The saturation field of the spin-3/2 Ising–Heisenberg J₁–J₂ chain with single-ion anisotropy

Each site n ∈ ℤ has a spin Sₙ of length 3/2 (ħ = 1), and

H = H₀ − h Sᶻ_total, with H₀ = Σₙ [Sₙ·Sₙ₊₁ − 2 SᶻₙSᶻₙ₊₂ + 2 (Sᶻₙ)²].

Bracket h_sat, the least h at which the polarized state is a ground state.

Bounds and percentage ranges are rounded outwards (lower ends down, upper ends up). Excesses come from the printed numbers.

The polarized state has ⟨H₀⟩ = 9/4 − 2 × 9/4 + 2 × 9/4 = 2.25 per site. A magnon (one spin lowered by a step) of momentum k costs h + T(k), with T(k) = −1 + 3 cos k.

With u = cos k, h + T = h + 3u − 1. This is h + 2 at k = 0 and h − 4 at k = π. Over all k, the largest root in h occurs at k = π. Below it a magnon lowers the energy, so h_sat ≥ h₁ = 4, where h + T = 3(u + 1).

For each spin let ν = s − Sᶻ and β = S⁺/√(2s). Then, summing the quadratic form over sites, H = const + β†(h + T)β + V, with

V = Σₙ [νₙνₙ₊₁ − 2 νₙνₙ₊₂ + (h + 5) νₙ(νₙ − 1)/3].

At h = 4, with |A|² = A†A, β†(h + T)β = Σₙ [(1/2) |S⁺ₙ + S⁺ₙ₊₁|²]. Magnons attract through νₙνₙ₊₂, so h₁ might not suffice.

N magnons that change H₀ by E prove h_sat ≥ −E/N. A site named twice is lowered twice. On Bloch sums of the magnon pairs S₁S₂, S₁S₃, S₁S₄ and S₁S₅ with momentum 0, H₀ changes by [[−1, 3, 0, 0], [3, −4, 3, 0], [0, 3, −2, 3], [0, 0, 3, −2]], with lowest level at most −7.6091, so h_sat ≥ 3.8045, not yet above h₁. Each row below limits the span from the first magnon to the last, in sites, which cramps the larger N.

N | greatest span | states | momentum | mean span | h_sat ≥ | above h₁?
2 | 48 | 49 | 0 | 4.3 | 4.0395 | yes
3 | 24 | 325 | π | 7.0 | 4.0674 | yes
4 | 12 | 454 | 0 | 7.8 | 4.0657 | yes
5 | 8 | 478 | π | 6.8 | 3.7894 | no
6 | 6 | 392 | 0 | 5.5 | 3.1640 | no

The three magnons favour S₁S₃S₅ (9.6%), S₁S₃S₆ (6.7%) and S₁S₄S₆ (6.7%), with the rest spread over other configurations. A matrix-product state of bond dimension 16 has ⟨H₀⟩ ≤ 0.64601 and ⟨Sᶻ⟩ ≥ 1.11370 per site, which gives h_sat ≥ (2.25 − 0.64601)/(1.5 − 1.11370) ≥ 4.1521.

From above, H is the sum of the translates of

K = (1/2) (S₁·S₂ + S₂·S₃) − 2 Sᶻ₁Sᶻ₃ + (2/3) [(Sᶻ₁)² + (Sᶻ₂)² + (Sᶻ₃)²] − h[(1/3) (Sᶻ₁ + Sᶻ₂ + Sᶻ₃)],

whose polarized state lies below all its states with 1, 2, 3 and 4 magnons beyond h ≈ 9.338, 7.233, 5.080 and 3.129 respectively (no larger number needs more than the highest of these), so h_sat ≤ 9.338. Longer runs of sites, and added terms that cancel between translates, give these upper bounds:

cluster | equal shares | best terms added | excess over 4.1521 | time
S₁S₂S₃ | 9.338 | 4.423 | 6.5% | 0.1 s
S₁…S₄ | 4.829 | 4.363 | 5.1% | 0.3 s

So 4.1521 ≤ h_sat ≤ 4.363, which exceeds h₁ by 3.8 to 9.1%. The lower bound comes from the matrix-product state, and the upper from the row S₁…S₄, by separate certificates that are not printed.

With coupling g on (Sᶻₙ)², and 2, 3 and 4 magnons kept within spans of only 32, 16 and 10 sites, which can understate or hide their binding:

g | h₁ | reached at | from 2 to 4 magnons | best upper bound on S₁…S₄
0.5 | 1 | k = π | 1.1187 (N = 4) | 3.1038
1 | 2 | k = π | 2.0869 (N = 3) | 3.1219
3 | 6 | k = π | 6.0545 (N = 3) | 6.3376
4 | 8 | k = π | 8.0472 (N = 3) | 8.3198
6 | 12 | k = π | 12.0384 (N = 3) | 12.2958